Temple and Schur bounds for Fe₄ as an open chain of 4

All 4 sites are Fe³⁺ (s = 5/2). H = Σ J Sᵢ·Sⱼ over 3 bonds (model values, cm⁻¹):
J = 24 on 1–2
J = 20 on 2–3
J = 15 on 3–4
Bound E(S), the lowest energy of total spin S, and find the ground state's spin.

Bounds are rounded outwards (lower ones down, upper ones up), and the squared elements w and the terms of Schur's sum are rounded up. Errors and differences come from the printed numbers.

With S(…) summing spins, H is H₀ = 20 S(1,3)·S₂ plus V = 4 S₁·S₂ + 15 S₃·S₄. If S(1,3) and S(1,2,3) have spins a and b, H₀ has Kambe's levels ε = −10 a(a+1) + 10 b(b+1) − 87.5. Piece by piece,
  4 S₁·S₂ ≥ −4×(5/2)×(5/2 + 1) = −35
  15 S₃·S₄ ≥ −15×(5/2)×(5/2 + 1) = −131.25
So V ≥ −35 − 131.25 = −166.25.

By Weyl, a sector's nth level is at least its nth ε − 166.25; ρ is this bound for n = 2. Its first Kambe state has ⟨H⟩ = η ≥ E, where each bond of V adds J × projection factors × the dot product of the groups it joins. V's squared elements w to other states follow from 6j symbols, and only nonzero ones are listed. Temple gives E ≥ η − Σw/(ρ − η) if η < ρ. The Schur complement gives E ≥ L if L < ρ and Σ w/(ε − 166.25 − L) ≤ η − L.

S = 0, 6 multiplets: (a, b) = (5, 5/2) at ε = −300, (4, 5/2) at −200, (3, 5/2) at −120, (2, 5/2) at −60, …
  η = −300 + 4×(1/2)×(−15) + 15×(6/7)×(−35/4) = −442.5, and ρ = −366.25.
  To (4, 5/2) at −200: w = (4 + 15)²×275/144 < 689.5
  Temple: E ≥ −442.5 − 689.5/76.25 ≥ −451.55.
  Schur: L = −450.67 works, as 689.5/84.42 ≤ 8.168 ≤ 8.17.

S = 1, 15 multiplets: (a, b) = (5, 5/2) at ε = −300, (4, 3/2) at −250, (5, 7/2) at −230, (4, 5/2) at −200, …
  η = −300 + 4×(1/2)×(−15) + 15×(6/7)×(−31/4) = −6015/14, between −429.643 and −429.642, and ρ = −416.25.
  To (4, 3/2) at −250: w = 15²×77/54 < 320.9
  To (5, 7/2) at −230: w = 15²×75/98 < 172.2
  To (4, 5/2) at −200: w = (35×4 + 31×15)²×11/7056 < 570.7
  To (4, 7/2) at −130: w = 15²×25/2646 < 2.126
  Temple: E ≥ −429.643 − 1065.926/13.392 ≥ −509.24, worse than Weyl's −466.25.
  Schur: L = −449.43 works, as 320.9/33.18 + 172.2/53.18 + 570.7/83.18 + 2.126/153.18 ≤ 9.672 + 3.239 + 6.862 + 0.014 = 19.787 ≤ 19.787.

S = 2, 21 multiplets: (a, b) = (5, 5/2) at ε = −300, (4, 3/2) at −250, (5, 7/2) at −230, (3, 1/2) at −200, …
  η = −300 + 4×(1/2)×(−15) + 15×(6/7)×(−23/4) = −5655/14, between −403.929 and −403.928, and ρ = −416.25.
  To (4, 3/2) at −250: w = 15²×11/3 = 825
  To (5, 7/2) at −230: w = 15²×405/196 < 465
  To (4, 5/2) at −200: w = (35×4 + 23×15)²×11/7056 < 366.8
  To (4, 7/2) at −130: w = 15²×5/196 < 5.74
  Temple fails, as η ≥ ρ.
  Schur: L = −445.84 works, as 825/29.59 + 465/49.59 + 366.8/79.59 + 5.74/149.59 ≤ 27.882 + 9.377 + 4.609 + 0.039 = 41.907 ≤ 41.911.

S = 3, 24 multiplets: (a, b) = (5, 5/2) at ε = −300, (4, 3/2) at −250, (5, 7/2) at −230, (3, 1/2) at −200, …
  η = −300 + 4×(1/2)×(−15) + 15×(6/7)×(−11/4) = −5115/14, between −365.358 and −365.357, and ρ = −416.25.
  To (4, 3/2) at −250: w = 15²×11/2 = 1237.5
  To (5, 7/2) at −230: w = 15²×675/196 < 774.9
  To (4, 5/2) at −200: w = (35×4 + 11×15)²×11/7056 < 145.1
  To (4, 7/2) at −130: w = 15²×25/588 < 9.567
  Temple fails, as η ≥ ρ.
  Schur: L = −439.25 works, as 1237.5/23 + 774.9/43 + 145.1/73 + 9.567/143 ≤ 53.805 + 18.021 + 1.988 + 0.067 = 73.881 ≤ 73.892.

Diagonalization certifies −447.3069 ≤ E(0) ≤ −447.3068. Errors from that upper end, relative to η − E ≈ −442.5 + 447.3068 = 4.8068, with Schur and Ritz keeping the lowest Kambe states exactly:
  Weyl: ≥ −466.25 (394%)
  Temple: ≥ −451.55 (88%)
  1 state: ≥ −450.67 (70%), ≤ −442.5 (100%)
  2 states: ≥ −447.49 (3.8%), ≤ −447.03 (5.8%)
  3 states: ≥ −447.3147 (0.16%), ≤ −447.293 (0.29%)
  5 states: ≥ −447.3069 (<0.01%), ≤ −447.3068 (<0.01%)
Second-order perturbation theory, −442.5 − 689.5/100 ≈ −449.40, is too low by 44% of η − E.

For other spins Weyl gives E(4) ≥ −466.25 from (5, 5/2), E(5) ≥ −466.25 from (5, 5/2), E(6) ≥ −396.25 from (5, 7/2), and no less for the rest. Schur improves that to E(4) ≥ −429.46 and E(5) ≥ −401.45. That leaves S = 0 and 1 open. With every sector diagonalized, E(0) ≤ −447.3068 and any other spin has E ≥ −438.586, so 0 is lowest, by at least 8.7208 cm⁻¹.